The transverse-field Ising model on an 11-site fragment of the face-centred cubic lattice, at Γ = 1.5

With Pauli matrices on 11 sites, H = C − Γ Σ Xᵢ and C = Σ J ZᵢZⱼ over 24 bonds:
J = −1 on the path 1–2–…–5, 1–6, 1–7, 2–6, 2–7, 2–9, 3–7, 3–8, 3–9, 3–10, 4–8, 4–10, 4–11, 5–10, 5–11, 6–7, 7–8, 7–9, 8–10, 9–10, 10–11
Bound the lowest energy E₀.

Bounds are rounded outwards (lower ones down, upper ones up), and the values g(b) are rounded down before they are summed. Errors come from the printed bounds.

C is least, −24, in 2 configurations, such as all up. So −24 − 11×1.5 = −40.5 ≤ E₀ ≤ −24. Give each site half of its bonds' energy, of size at most ½Σ|J|. Xᵢ anticommutes with that, so E₀ ≥ −4×√(1.5² + 1.5²) − 2×√(1.5² + 2²) − 2×√(1.5² + 2.5²) − 3×√(1.5² + 3²) ≥ −29.379.

No off-diagonal element is positive, so E₀ ≥ min Hψ/ψ over configurations, for any ψ > 0 (Barta). Take ψ = r^(C/2) with r = 0.734. If flipping site i raises C by 2bᵢ, then Hψ/ψ = Σ g(bᵢ) with g(b) = −b/2 − 1.5×0.734ᵇ, which is at least −3.235 at b = 6, −2.82 at 5, −2.436 at 4, −2.094 at 3, −1.809 at 2, −1.601 at 1, −1.5 at 0, −1.544 at −1, −1.785 at −2, −2.294 at −3, −3.168 at −4, −4.541 at −5, −6.593 at −6. The worst configuration at each value of C:
C | configurations | down spins of the worst | Hψ/ψ
−24 | 2 | {} | 3g(6) + 2g(5) + 2g(4) + 4g(3) ≥ −28.593
−18 | 8 | {1} | 2g(6) + g(5) + 3g(4) + 3g(3) + g(1) + g(−3) ≥ −26.775
−16 | 8 | {8} | g(5) + 4g(4) + 5g(3) + g(−4) ≥ −26.202
−14 | 16 | {2} | g(6) + g(5) + 3g(4) + 2g(3) + g(2) + 2g(1) + g(−5) ≥ −27.103
−12 | 26 | {7} | g(6) + g(5) + g(4) + 3g(3) + 2g(2) + 2g(1) + g(−6) ≥ −28.186
−10 | 48 | {5,8} | g(5) + 3g(4) + 2g(3) + g(2) + 2g(1) + g(−3) + g(−4) ≥ −24.789
−8 | 88 | {1,4} | 4g(4) + g(3) + g(2) + 3g(1) + g(−3) + g(−5) ≥ −25.285
−6 | 104 | {5,7} | 2g(4) + 2g(3) + 2g(2) + 3g(1) + g(−3) + g(−6) ≥ −26.368
−4 | 174 | {2,4} | 2g(4) + 3g(2) + 4g(1) + 2g(−5) ≥ −25.785
−2 | 264 | {4,7} | g(4) + g(3) + 2g(2) + 4g(1) + g(0) + g(−5) + g(−6) ≥ −27.186
0 | 304 | {7,10} | 2g(3) + g(2) + 4g(1) + 2g(0) + 2g(−6) ≥ −28.587
2 | 384 | {1…6,8,9} | g(3) + g(2) + 3g(1) + 2g(0) + 2g(−1) + g(−4) + g(−6) ≥ −24.555
4 | 374 | {1,2,3,5,6,8,9} | g(3) + 3g(1) + 2g(0) + g(−1) + 2g(−2) + g(−3) + g(−6) ≥ −23.898
6 | 192 | {2,7,10} | g(3) + 2g(1) + 2g(0) + 2g(−1) + g(−2) + g(−3) + g(−4) + g(−6) ≥ −25.224
8 | 46 | {1,3,4,5,6,8,9} | g(1) + 2g(0) + 4g(−1) + g(−2) + g(−3) + 2g(−4) ≥ −21.192
10 | 8 | {1,3,5,6,8,9} | g(1) + 3g(−1) + 4g(−2) + 2g(−3) + g(−4) ≥ −21.129
12 | 2 | {2,4,7,10} | 4g(−1) + 3g(−2) + 2g(−3) + 2g(−4) ≥ −22.455
So Barta's bound is E₀ ≥ −28.593.

The eigenvector certifies −27.07491 ≤ E₀ ≤ −27.07490. It has mean X ≈ 0.37, and weight ≈ 0.66 on the 2 minima of C. Optimized Barta and Rayleigh bounds, with sizes counted after symmetry, and errors from that upper end relative to the 3.0749 that it gains below −24:
  log ψ ∝ C (1 parameter): −28.586 (49%) and −26.524 (18%)
  a weight per bond (10 parameters, 0.1 s): −27.683 (20%) and −26.614 (15%)
  + ZᵢZⱼ at distance 2 (18 parameters): −27.440 (12%) and −26.916 (5.2%)
  + all ZᵢZⱼ (21 parameters): −27.375 (9.8%) and −26.962 (3.7%)
  + any function of each bᵢ (35 parameters, 0.3 s): −27.120 (1.5%) and −27.062 (0.42%)
Minimizing ⟨H⟩ subject only to ⟨O†O⟩ ≥ 0 needs no enumeration. It gives −27.447 (12%; 68 moments) with O spanned by 1 and single Paulis, −27.447 (12%; 198 moments) with bond ZZ too and −27.092 (0.56%; 1441 moments, 2 s) with all bond strings.

The two simple lower bounds at other fields, each retuned:
Γ | anticommutation ≥ | r | Barta ≥ | E₀ ≤
0.25 | −24.18 | 0.53 | −24.23 | −24.08
1 | −26.56 | 0.679 | −26.26 | −25.36
3 | −41.17 | 0.8345 | −39.36 | −36.67
10 | −112.79 | 0.9487 | −111.61 | −110.68